Handy–Bessis bounds for a linear rotor in the potential −40 cos θ − 6 cos³θ, with M = 1

A linear rigid rotor at an angle θ to a field has H = J² + V, with V = −40 cos θ − 6 cos³θ, in units of its rotational constant. Its angular momentum about the field is M = 1, and J is not truncated. Bound the lowest level of this sector, E₀.

Bounds, including derived ones, are rounded outwards (lower ones down, upper ones up). Widths and widening factors come from the printed numbers.

Let z = cos θ, with a prime for d/dz. The lowest state has no node, so μₜ = ∫zᵗ Gψ dz, with G = (1 − z²)^(1/2), are the moments of a positive measure. For a test function Gh, (H − E)Gh = GR with
  R = (z² − 1)h″ + 4zh′ + (−6z³ − 40z + 2 − E)h.
At E = E₀, ∫GRψ dz = 0. Taking h = zᵗ gives
  −6μₜ₊₃ − 40μₜ₊₁ + [(t + 1)(t + 2) − E]μₜ − t(t − 1)μₜ₋₂ = 0
With μ₀ = 1, in terms of E, μ₁ and μ₂,
  μ₃ = (2 − E − 40μ₁)/6
  μ₄ = (6μ₁ − Eμ₁ − 40μ₂)/6
  μ₅ = (−46 + 20E + 800μ₁ + 36μ₂ − 3Eμ₂)/18
  μ₆ = (40 − 22E + E² − 1076μ₁ + 80Eμ₁ + 1600μ₂)/36

Their Hankel matrix must be positive, also when weighted by 1 − z². For instance,
  μ₂μ₄ − μ₃² = (−4 + 4E − E² + 160μ₁ − 80Eμ₁ − 1600μ₁² + 36μ₁μ₂ − 6Eμ₁μ₂ − 240μ₂²)/36 ≥ 0
Where that fails, some h has R > 0, which the integral above forbids at E₀. At E = −31.5,
  h = z³ − 0.8z + 0.49
  h′ = 3z² − 0.8
  h″ = 6z
  R = −6z⁶ − 35.2z⁴ + 48.56z³ + 32z² − 55.6z + 16.415
R is positive for −1 < z < 1. As h > 0 too, the local energy E + R/h exceeds E, and E₀ > −31.5 (Barta).
At E = −25.9,
  h = z⁷ − 0.5z⁵ + 1.6z⁴ + 0.4z² + 0.06z + 0.038
  h′ = 7z⁶ − 2.5z⁴ + 6.4z³ + 0.8z + 0.06
  h″ = 42z⁵ − 10z³ + 19.2z² + 0.8
  R = −6z¹⁰ − 37z⁸ + 88.3z⁷ + 20z⁶ − 142.35z⁵ + 89.08z⁴ − 6.228z³ − 6.44z² + 0.394z + 0.2602
R is positive for −1 < z < 1, with minimum 0.013 at z ≈ 0.384. Also h > 0, so E₀ > −25.9.
At E = −21,
  h = −z³ + 0.4z² − 0.2z + 0.06
  h′ = −3z² + 0.8z − 0.2
  h″ = −6z + 0.8
  R = 6z⁶ − 2.4z⁵ + 41.2z⁴ − 57.36z³ + 21.2z² − 1.8z + 0.58
R is positive for −1 < z < 1, with minimum 0.14 at z ≈ 0.642. Here h changes sign at z ≈ 0.336. Kept only where h < 0, so that hR < 0, the test function is a trial state of energy below E, so E₀ < −21.
At E = −25.78,
  h = −z⁷ + z⁶ − z⁵ − 0.3z⁴ − 0.32z³ − 0.16z² − 0.111z − 0.00594
  h′ = −7z⁶ + 6z⁵ − 5z⁴ − 1.2z³ − 0.96z² − 0.32z − 0.111
  h″ = −42z⁵ + 30z⁴ − 20z³ − 3.6z² − 1.92z − 0.32
  R = 6z¹⁰ − 6z⁹ + 46z⁸ − 135.98z⁷ + 123.7z⁶ − 12.82z⁵ − 33.268z⁴ + 11.78604z³ + 1.9952z² − 1.36998z + 0.1549868
R is positive for −1 < z < 1, with minimum 5.5×10⁻⁴ at z ≈ 0.881. Here h changes sign at z ≈ −0.0578, so E₀ < −25.78.
The table has the best bounds found as more moments are used, each with an exactly checked h. Diagonalization guides the search for E. The interval's width is relative to the first excitation energy in this sector, E₁ − E₀ ≈ 17.6.

moments up to | matrix size | E₀ | width | seconds
z⁴ | 3 | [−42.2, 2.2] | 2.5 | 0.04
z⁶ | 4 | [−31.0, −22.6] | 0.48 | 0.04
z⁸ | 5 | [−26.6, −25.47] | 0.064 | 0.04
z¹⁰ | 6 | [−25.87, −25.787] | 0.0047 | 0.05
z¹² | 7 | [−25.8167, −25.8124] | 2.4×10⁻⁴ | 0.06
z¹⁴ | 8 | [−25.81404, −25.81385] | 1.1×10⁻⁵ | 0.07
z¹⁶ | 9 | [−25.8139265, −25.8139209] | 3.2×10⁻⁷ | 0.08
z²⁰ | 11 | [−25.8139231, −25.8139230] | 5.7×10⁻⁹ | 0.1

With moments up to z⁸: leaving out the matrix weighted by 1 − z² widens the interval to [−74.1, −25.47], by a factor of 43.

E₀ is concave in the coefficient of z in V, with slope ⟨z⟩. The same method gives E₀ ≥ −28.22052 at −43 and E₀ ≥ −23.426873 at −37. The chords to E₀ ≤ −25.8139230 at −40 put ⟨z⟩ in [0.7956, 0.8022], and diagonalization gives 0.7991.

Let E* be the lowest level for M = 2. With test functions (1 − z²) h,
  R = (z² − 1)h″ + 6zh′ + (−6z³ − 40z + 6 − E)h
  −6μₜ₊₃ − 40μₜ₊₁ + [(t + 2)(t + 3) − E]μₜ − t(t − 1)μₜ₋₂ = 0
  μ₃ = (6 − E − 40μ₁)/6
  μ₄ = (12μ₁ − Eμ₁ − 40μ₂)/6
  μ₅ = (−126 + 20E + 800μ₁ + 60μ₂ − 3Eμ₂)/18
At E = −15.33,
  h = z⁷ + 1.5z⁴ + 0.5z³ + 0.57z² + 0.22z + 0.065
  h′ = 7z⁶ + 6z³ + 1.5z² + 1.14z + 0.22
  h″ = 42z⁵ + 18z² + 3z + 1.14
  R = −6z¹⁰ − 40z⁸ + 96.33z⁷ − 3z⁶ − 105.42z⁵ + 64.675z⁴ − 0.525z³ − 6.6619z² + 0.4126z + 0.24645
R is positive for −1 < z < 1, with minimum 0.0062 at z ≈ 0.695. Also h > 0, so E* > −15.33.
At E = −14.8,
  h = −z⁵ − 0.4z³ − 0.3z² − 0.14z − 0.013
  h′ = −5z⁴ − 1.2z² − 0.6z − 0.14
  h″ = −20z³ − 2.4z − 0.6
  R = 6z⁸ + 42.4z⁶ − 69z⁵ + 16.84z⁴ + 14.158z³ − 4.84z² − 0.832z + 0.3296
R is positive for −1 < z < 1, with minimum 0.012 at z ≈ 0.690. Here h changes sign at z ≈ −0.118, so E* < −14.8.
Moments up to z²⁰ put E* in [−15.2361661, −15.2361660], and E* − E₀ in [10.5777569, 10.5777571].